Ground state of 19 particles with the Riesz repulsion 1/r² on an oblate spheroid

19 identical classical particles lie on the spheroid ρ² + (z/0.25)² = 1 (ρ is the distance from the z axis). Each of the 171 pairs adds v = 1/r², with r the straight-line distance. Enclose the lowest energy E₀ over all configurations.

Bounds, including the cost of any other n, are rounded outwards (lower ones down, upper ones up) after allowing for numerical error, which can move even a round value. Gaps come from the printed bounds.

The tangent in r² at r = 1.45 gives v ≥ 0.95124 − 0.22622r² (rounded outwards). All points lie in a ball of squared radius 1, so Σ_pairs r² ≤ 361, and E₀ ≥ 80. A regular 19-gon at ρ = 1 has the distances 0.329, 0.649, 0.952, 1.228, 1.471, 1.674, 1.832, 1.939, 1.993. Unrounded, they give v = 9.228, 2.371, 1.104, 0.6627, 0.4619, 0.3567, 0.2981, 0.2660, 0.2517, so E₀ ≤ 285.1.

The best of 600 numerical descents (point group C1), with its particles grouped by place on the meridian, and with distances and energies from the unrounded positions:
particles | ρ | z | azimuths φ (°) | nearest r | Σv within
3 | 0.439 | 0.225 | 57 177 297 | 0.61 to 0.62 | 5.1899
13 | 1 | −0.01 to 0.01 | 0 28 55 83 111 138 166 194 221 249 277 305 332 | 0.478 | 91.0168
3 | 0.439 | −0.225 | 117 237 357 | 0.61 to 0.62 | 5.1899
Pairs between rows add 44.2811 (1 with 2), 18.2934 (1 with 3), 44.2811 (2 with 3). The total, verified and rounded up, gives E₀ ≤ 208.253.

Let K(x, x′) = Σ_m K_m(s, s′) cos m(φ − φ′), s being the place on the meridian. If each K_m is a positive semidefinite form in a few functions of s, then Σ_ij K, with i = j included, is a sum of squares. Subtracting it and sharing the one-body terms among the pairs gives E₀ ≥ 171 min [v − 2K(x, x′) + W(x) + W(x′)] with W = −K(x, x)/18. With functions adapted to the trial configuration above, a semidefinite program picks K at sampled positions, and the minimum is then bounded rigorously on small cells that cover all positions. Its dual, the relaxed optimum, is a pair distribution that no configuration need have. The table gives its (uncertified) particle count and mean z in zones cut midway between the rows above. Gaps are relative to 19a|v′(a)| = 166, with a = 0.478 the median nearest distance.
functions for m = 0, 1, … | relaxed optimum | lower bound | gap | seconds
4 1 1 1 1 | 1.13 at 0.24, 16.73 at ≈0, 1.14 at −0.24 | 163.0 | 27% | 5.8
4 3 2 1 1 1 1 | 2.1 at 0.23, 14.79 at ≈0, 2.11 at −0.23 | 191.8 | 9.9% | 7.0
7 5 4 3 3 1 1 1 1 | 2.61 at 0.23, 13.79 at ≈0, 2.6 at −0.23 | 204.31 | 2.4% | 8.4
10 7 7 5 5 4 3 3 2 1 1 1 1 | 3.04 at 0.22, 12.93 at ≈0, 3.03 at −0.22 | 208.147 | 0.064% | 15
13 11 9 9 8 7 6 5 5 4 3 3 2 1 1 1 1 | 3 at 0.22, 12.99 at ≈0, 3.01 at −0.22 | 208.168 | 0.051% | 14

A harmonic costs nothing on a thin ring where its own sum vanishes. On the trial's largest row, the unrounded angles give Σ_ij cos m(φ − φ′) = 3×10⁻⁶, 0, 0, 0, 0, 0.001, 0.002, 1×10⁻⁸, 0, 0, 0, 0.0005, 168.99, 0.0006 for m = 1 to 14. Most of the best kernel's gap of 0.085 is lost in passing from sampled positions to whole cells.

The number n of particles with |z| < 0.25 cos(9π/32) ≈ 0.159 is 13 in the trial and 12.99 in the best kernel's relaxed optimum. Once n is fixed, pairs with two, one or no particles there can have separate minima. For n = 13 a new kernel gives 78 × 1.24013 + 78 × 1.202518 + 15 × 1.176304 ≥ 208.171. One more kernel is made for n = 0 to 12 together and one for n = 14 to 19 together (92 s in all), and each n takes the best bound from any kernel, the earlier ones included:
n | E, at least
0 to 10 | 214.000
11 | 211.705
12 | 209.301
13 | 208.171
14 | 209.776
15 | 213.364
16 to 19 | 216.616
Every ground state thus has n = 13, and any other n costs at least 1 more. In all, 208.171 ≤ E₀ ≤ 208.253, a gap of 0.049% against the tangent's 77%.